Partition function of an Ising spin glass on a random cubic graph

Spins σ = ±1 on sites a to l have H = −ΣJσσ′ over 18 bonds.
J = 1: ci, dh, ej, ek, jl
J = −1: ag, ah, aj, be, bk, bl, cd, cg, df, fi, fl, gh, ik
Bound ln Z at kT = 1.

Bounds are rounded outwards (lower ones down, upper ones up), and the gaps between them come from the printed numbers.

As a trial state, keep only the tree ah, aj, be, cg, ci, df, dh, ej, ek, ik, jl. Correlations multiply along it, with t = tanh(1) = 0.7616, so the other bonds' J⟨σσ⟩ are: ag via jekic, t⁶; bk via e, t²; bl via ej, t³; cd via ikejah, t⁷; fi via dhajek, −t⁷; fl via dhaj, t⁵; gh via cikeja, −t⁷. Gibbs–Bogoliubov adds (t² + t³ + t⁵ + t⁶ − t⁷)/T to 12 ln 2 + 11 ln cosh(1), so ln Z ≥ 14.413. Retuning the tree's correlations gives 15.216, with be moving most, to −0.99.

If a random tree contains each bond with probability ρ, then H is the mean of tree models with couplings J/ρ, and convexity bounds ln Z from above. With the two trees
ag, aj, bk, bl, cg, df, ek, fi, fl, gh, jl
ah, be, bk, bl, cd, cg, ci, dh, ej, fi, ik
equally likely, ln Z ≤ 12 ln 2 + 7 ln cosh(2) + 4 ln cosh(1) ≤ 19.328. Over all 6,435 spanning trees, ρ is the effective resistance: it runs from about 0.54 on gh to about 0.73 on aj. The unrounded values give 19.118.

Any n sites can hold Σρ ≤ n − 1, and within that limit the best ρ evens out |J|/ρ. The densest part is the whole graph, with Σ|J| = 18 for eleven tree bonds. So ln Z ≤ 12 ln 2 + 11 ln cosh(18/11) ≤ 19.103, whatever the signs.

Splitting Z by the relative signs of some spins merges them into one, which feels the sum of their fields. Each line bounds one branch's ln Z with its own best ρ, after any constant ΣJσσ′/T among the merged spins.
a = g: field −c − 2h − j; −1 + 11 ln 2 + ln cosh(2) + 9 ln cosh(5/3) ≤ 17.027
a = −g: field c − j; 1 + 11 ln 2 + 9 ln cosh(14/9) + ln cosh(1) ≤ 17.213
a = g = d: field −2c − f − h − j; −1 + 10 ln 2 + ln cosh(2) + 7 ln cosh(12/7) + ln cosh(1) ≤ 15.0617
a = g = −d: field f − 3h − j; −1 + 10 ln 2 + ln cosh(3) + 7 ln cosh(11/7) + ln cosh(1) ≤ 15.1184
a = −g = d: field −f + h − j; 1 + 10 ln 2 + 7 ln cosh(11/7) + 2 ln cosh(1) ≤ 15.2428
a = −g = −d: field 2c + f − h − j; 1 + 10 ln 2 + ln cosh(2) + 7 ln cosh(12/7) + ln cosh(1) ≤ 17.0617
a = g = d = i: field −c − 2f − h − j − k; −1 + 9 ln 2 + ln cosh(2) + 5 ln cosh(9/5) + 2 ln cosh(1) ≤ 13.100
a = g = d = −i: field −3c − h − j + k; −1 + 9 ln 2 + ln cosh(3) + 5 ln cosh(8/5) + 2 ln cosh(1) ≤ 13.150
a = g = −d = i: field c − 3h − j − k; −1 + 9 ln 2 + ln cosh(3) + 5 ln cosh(8/5) + 2 ln cosh(1) ≤ 13.150
a = g = −d = −i: field −c + 2f − 3h − j + k; −1 + 9 ln 2 + ln cosh(3) + ln cosh(2) + 5 ln cosh(9/5) + ln cosh(1) ≤ 14.976
a = −g = d = i: field c − 2f + h − j − k; 1 + 9 ln 2 + ln cosh(2) + 5 ln cosh(9/5) + 2 ln cosh(1) ≤ 15.100
a = −g = d = −i: field −c + h − j + k; 1 + 9 ln 2 + 5 ln cosh(8/5) + 3 ln cosh(1) ≤ 13.274
a = −g = −d = i: field 3c − h − j − k; 1 + 9 ln 2 + ln cosh(3) + 5 ln cosh(8/5) + 2 ln cosh(1) ≤ 15.150
a = −g = −d = −i: field c + 2f − h − j + k; 1 + 9 ln 2 + ln cosh(2) + 5 ln cosh(9/5) + 2 ln cosh(1) ≤ 15.100
The table sums Z over these branches and those of further splits, giving each its own retuned tree for the lower bound. The spins are picked greedily for the upper bound, in an untimed search. Gaps are relative to ln Z − 12 ln 2, which by enumeration is 7.285.
spins merged | ln Z ≥ | ln Z ≤ | gap | time
ag | 15.359 | 17.818 | 34% | 0.1 s
agd | 15.436 | 17.427 | 27% | 0.2 s
agdi | 15.546 | 16.608 | 15% | 0.3 s
agdie | 15.589 | 16.117 | 7.2% | 0.4 s
agdiel | 15.603 | 15.610 | 0.096% | 0.2 s
agdielb | 15.603 | 15.604 | 0.014% | 0.2 s

Of two rings of 3 bonds, agh is frustrated; of three rings of 4 bonds, cdfi and cdhg are frustrated. Enumeration gives the levels −14 (×2), −12 (×12), −10 (×48), −8 (×138), … and ln Z = 15.603. Bethe's choice ρ = 1 gives 16.126, which the bounds already show to be too high. At other temperatures, without branching, ln Z is bounded as follows.
T | tree ≥ | exact | reweighted ≤
4 | 8.68 | 8.87 | 9.22
2 | 9.93 | 10.44 | 11.65
1/2 | 28.76 | 28.81 | 36.71
1/4 | 56.69 | 56.70 | 72.70